Slowest relaxation of a stirred mixture of 3 species

N particles react by
2A ⇌ A + C, k = 1 forward, 2 back
2A ⇌ 2B, k = 1 forward, 4 back
A + B ⇌ 2B, k = 1 forward, 2 back
A + B ⇌ 2C, k = 1 forward, 2 back
A + C ⇌ 2C, k = 1 forward, 2 back
B + C ⇌ 2C, k = 1 forward, 1 back
at rates k·nn′/N, or k·n(n − 1)/N for like reactants. Bound the master equation's least nonzero decay rate Δ, over all compositions, as N → ∞.

All bounds are rounded outwards (lower ones down, upper ones up). The percentage width comes from the printed bounds.

Write dp/dt = −Hp/N. Detailed balance holds at A:B:C = 2:1:1, so H is similar to a sum of positive terms hᵢⱼ, one for each pair of particles. Two particles: H = [[4,0,−2,−8,0,0], [0,2,0,−4,0,−4], [−2,0,3,0,0,−4], [−2,−1,0,12,0,0], [0,0,0,0,1,−2], [0,−1,−1,0,−1,10]] on AA,AB,AC,BB,BC,CC. So a pair term has norm at most 14.004.

Upper bounds. The fractions obey a′ = −3a² − 2ab + ac + 10b² + 4c², b′ = 2a² − 10b² − bc + 3c², c′ = a² + 2ab − ac + bc − 7c². Near an equilibrium, linear observables are eigenfunctions up to an error of order 1/√N, so each nonzero eigenvalue x of the linearized dynamics is at least Δ. Its matrix is minus the Jacobian. For example, by composition A:B:C,
2:1:1 has [[13,−16,−10], [−8,21,−5], [−5,−5,15]]/4, x(x − 5)(4x − 29) = 0, so Δ ≤ 5.

Lower bounds. H² sums products of pair terms that coincide (≥ 0), share one particle (T) or are disjoint (R ≥ 0). If T + tR ≥ κH for n particles and some fixed t, averaging over the n-subsets of N particles gives T + tR(n − 3)/(N − 3) ≥ κH(N − 2)/(n − 2). For large N the left side is at most H², so Δ ≥ κ/(n − 2). For n = 3, κ is the least generalized eigenvalue away from the zero mode. On the class of connected states on which H acts:
AAA,AAB,AAC,ABB,ABC,ACC,BBB,BBC,BCC,CCC: H = [[12,0,−4,−8,0,0,0,0,0,0], [0,8,0,−4,−2,−4,−24,0,0,0], [−6,0,10,0,0,−8,0,−8,0,0], [−6,−2,0,16,0,0,−12,0,−4,0], [0,−2,0,0,6,−2,0,−4,−4,−12], [0,−2,−4,0,−1,16,0,0,0,−12], [0,−2,0,−2,0,0,36,0,0,0], [0,0,−2,0,−1,0,0,14,−2,0], [0,0,0,−2,−1,0,0,−2,12,−6], [0,0,0,0,−1,−2,0,0,−2,30]], T = [[108,0,−60,−96,0,24,96,32,32,0], [0,72,8,−8,−14,−44,−624,8,16,72], [−90,8,102,32,4,−128,0,−64,16,72], [−72,−4,16,156,4,4,−408,0,−64,24], [0,−14,4,8,30,2,0,−24,4,−240], [18,−22,−64,4,1,178,48,20,20,−384], [12,−52,0,−68,0,8,876,0,4,0], [12,2,−16,0,−6,10,0,50,−26,12], [12,4,4,−32,1,10,12,−26,56,−174], [0,6,6,4,−20,−64,0,4,−58,618]], κ = −0.01809
That proves nothing.

Lower bounds on Δ as n grows. Knabe's version uses only the n-particle gap ε and the pair term's norm, and the other columns are κ/(n − 2):
n | largest matrix | gap ε of H ≥ | Knabe (ε − 14.004)/(n − 2) | t = 0 | t = 1 | t = 100 | seconds
3 | 10 | 4.437 | none | fails (≈ −0.018) | fails (≈ −0.018) | fails (≈ −0.018) | 0.02
4 | 15 | 9.265 | none | 1.23 | 2.14 | 4.925 | 0.03
5 | 21 | 15.52 | 0.505 | 1.81 | 3.14 | 4.968 | 0.02
7 | 36 | 26.38 | 2.4752 | 2.33 | 3.96 | 4.985 | 0.03
10 | 66 | 41.76 | 3.4695 | 2.67 | 4.34 | 4.9916 | 0.04
15 | 136 | 66.98 | 4.07 | 2.91 | 4.58 | 4.9952 | 0.08
25 | 351 | 117.1 | 4.48 | 3.07 | 4.76 | 4.9974 | 0.6

So 4.9974 ≤ Δ ≤ 5, a width of 0.052% of the upper bound. A worst state (uncertified) at n = 25, t = 100 has mean composition 49:24:27%, against 50:25:25% for the best equilibrium above.